Ground-state bootstrap of a Kerr oscillator with one-photon driving

A bosonic mode a has, with no cut-off on the number of quanta,
  H = 0.25a†³a³ − 0.5a†²a² − a†a + 2(a† + a) − 0.1(a†³a + a†a³).
Bound its lowest eigenvalue E₀ on both sides.

Bounds, including derived ones, are rounded outwards (lower ones down, upper ones up). Widths and growth factors come from the printed numbers.

Means are taken in a ground state, averaged over complex conjugation, so they are real. The equation of motion is
  [a, H] = 0.75a†²a³ − 0.3a†²a − a†a² − 0.1a³ − a + 2
For y(m, n) = ⟨a†ᵐaⁿ⟩, stationarity is the recursion
  0.75(m − n) y(m + 2, n + 2) − 0.1(m − 3n) y(m + 2, n) + 0.25(m − n)(3m + 3n − 7) y(m + 1, n + 1) − 0.1(3m − n) y(m, n + 2) + 0.3n(n − 1) y(m + 1, n − 1) + 0.25(m − n)(m² + mn + n² − 5m − 5n) y(m, n) − 0.3m(m − 1) y(m − 1, n + 1) − 2n y(m, n − 1) + 2m y(m − 1, n) + 0.1n(n − 2)(n − 1) y(m, n − 2) − 0.1m(m − 2)(m − 1) y(m − 2, n) = 0
Some of its first cases, as ⟨[O, H]⟩ = 0, are
  O = a: 0.75⟨a†²a³⟩ − 0.1⟨a³⟩ − 1.3⟨a†a²⟩ − ⟨a⟩ + 2 = 0
  O = a²: 1.5⟨a†²a⁴⟩ − 0.2⟨a⁴⟩ − 0.5⟨a†a³⟩ − 0.6⟨a†²a²⟩ − 3⟨a²⟩ − 0.6⟨a†a⟩ + 4⟨a⟩ = 0
  O = a†a²: 0.75⟨a†³a⁴⟩ + 0.1⟨a†a⁴⟩ − 2.6⟨a†a²⟩ − 2⟨a²⟩ + 4⟨a†a⟩ = 0
  O = a³: 2.25⟨a†²a⁵⟩ − 0.3⟨a⁵⟩ + 1.5⟨a†a⁴⟩ − 0.9⟨a†²a³⟩ − 4.5⟨a³⟩ − 1.8⟨a†a²⟩ + 6⟨a²⟩ − 0.6⟨a⟩ = 0
No operator lowers the ground energy, so ⟨O†[H, O]⟩ ≥ 0:
  O = a: −0.75⟨a†³a³⟩ + 0.4⟨a†a³⟩ + ⟨a†²a²⟩ + ⟨a†a⟩ − 2⟨a⟩ ≥ 0
  O = a†: 0.75⟨a†³a³⟩ − 0.4⟨a†a³⟩ + 1.25⟨a†²a²⟩ − 0.6⟨a²⟩ − 3⟨a†a⟩ + 2⟨a⟩ − 1 ≥ 0
  O = a†a: 0.4⟨a†a³⟩ − 2⟨a⟩ ≥ 0
  O = a²: −1.5⟨a†⁴a⁴⟩ + 0.8⟨a†²a⁴⟩ + 0.5⟨a†³a³⟩ + 0.6⟨a†a³⟩ + 3⟨a†²a²⟩ − 4⟨a†a²⟩ ≥ 0
  O = a†²: 1.5⟨a†⁴a⁴⟩ − 0.8⟨a†²a⁴⟩ + 11.5⟨a†³a³⟩ − 4.6⟨a†a³⟩ + 12⟨a†²a²⟩ + 4⟨a†a²⟩ − 4.8⟨a²⟩ − 15⟨a†a⟩ + 8⟨a⟩ − 6 ≥ 0

For a short certificate, H equals −12 + v†Gv, where the positive pivots of G's Gaussian elimination show that it is a sum of squares:
  v = (a†a², a†a, a, a†, 1), G = [0.25, 0, −0.493, −0.1, 0.409; 0, 0.236, −0.4642, 0.0552, −1.61; −0.493, −0.4642, 1.9226, 0.1, 2.45; −0.1, 0.0552, 0.1, 0.0614, −0.5052; 0.409, −1.61, 2.45, −0.5052, 11.9386], pivots ≈ 0.25, 0.24, 0.037, 0.0050, 0.059
So E₀ ≥ −12.

By themselves, squares O†O with O above degree 3 add nothing, since their leading terms can't cancel. They count in the rows that impose both ⟨O†O⟩ ≥ 0 and ⟨O†[H, O]⟩ ≥ 0. The table has the least and greatest ⟨H⟩ that the constraints allow, for all O up to a degree, from exactly checked semidefinite duals. The width between them is relative to 2.13, the best upper bound's gain over the best coherent state, whose energy is about −9.502.

constraints | free moments | lower | upper | width | seconds
squares only | 15 | −11.63153 | none | — | 0.02
both, degree 3 | 17 | −11.63153 | −11.38 | 0.12 | 0.08
both, degree 4 | 22 | −11.631173 | −11.6290 | 0.0010 | 0.1
both, degree 5 | 27 | −11.63115398 | −11.63115396 | 9.4×10⁻⁹ | 0.3

A trial state with 70 oscillator states gives E₀ ≤ −11.63115397. With constraints left out at degree 4, each bound's distance from the opposite end of the best interval, [−11.63115398, −11.63115397], grows by the factor in brackets:

restriction | lower | upper
O above degree 3 only annihilates | −11.63129 (×7.1) | −11.45 (×84)
O above degree 3 has at most one creation operator | −11.631247 (×4.9) | −11.50 (×61)
⟨O†[H, O]⟩ ≥ 0 only to degree 3, stationarity kept | −11.631202 (×2.5) | −11.597 (×16)
⟨O†O⟩ only to degree 3 | −11.63127 (×6.1) | −11.609 (×10)

With ⟨H⟩ at most the trial state's energy, the constraints bound other means, beside uncertified values.

mean of | certified at degree 4 | an optimum with squares only
a†a | [3.68533, 3.68542] | 3.69
a†²a² | [10.93612, 10.93666] | 10.94
a† + a | [−3.60208, −3.60195] | −3.60
a†² + a² | [5.23329, 5.23346] | 5.23

The best coherent state, rounded to a = −1.7, gives E₀ ≤ −9.502. On the Fock states |2⟩, |3⟩, |4⟩, |5⟩, |6⟩,
  H = [−3, 2√3, −0.4√3, 0, 0; 2√3, −4.5, 4, −0.6√5, 0; −0.4√3, 4, −4, 2√5, −0.4√30; 0, −0.6√5, 2√5, 0, 2√6; 0, 0, −0.4√30, 2√6, 9],
and the vector (0.47, −0.94, 1, −0.61, 0.25) gives E₀ ≤ −11.37. The ratio ⟨a†²a²⟩/⟨a†a⟩² is in [0.8051, 0.8053], so the number distribution is narrower than Poisson's. The variance of a + a† is in [0.6289, 0.6303], below the vacuum's 1.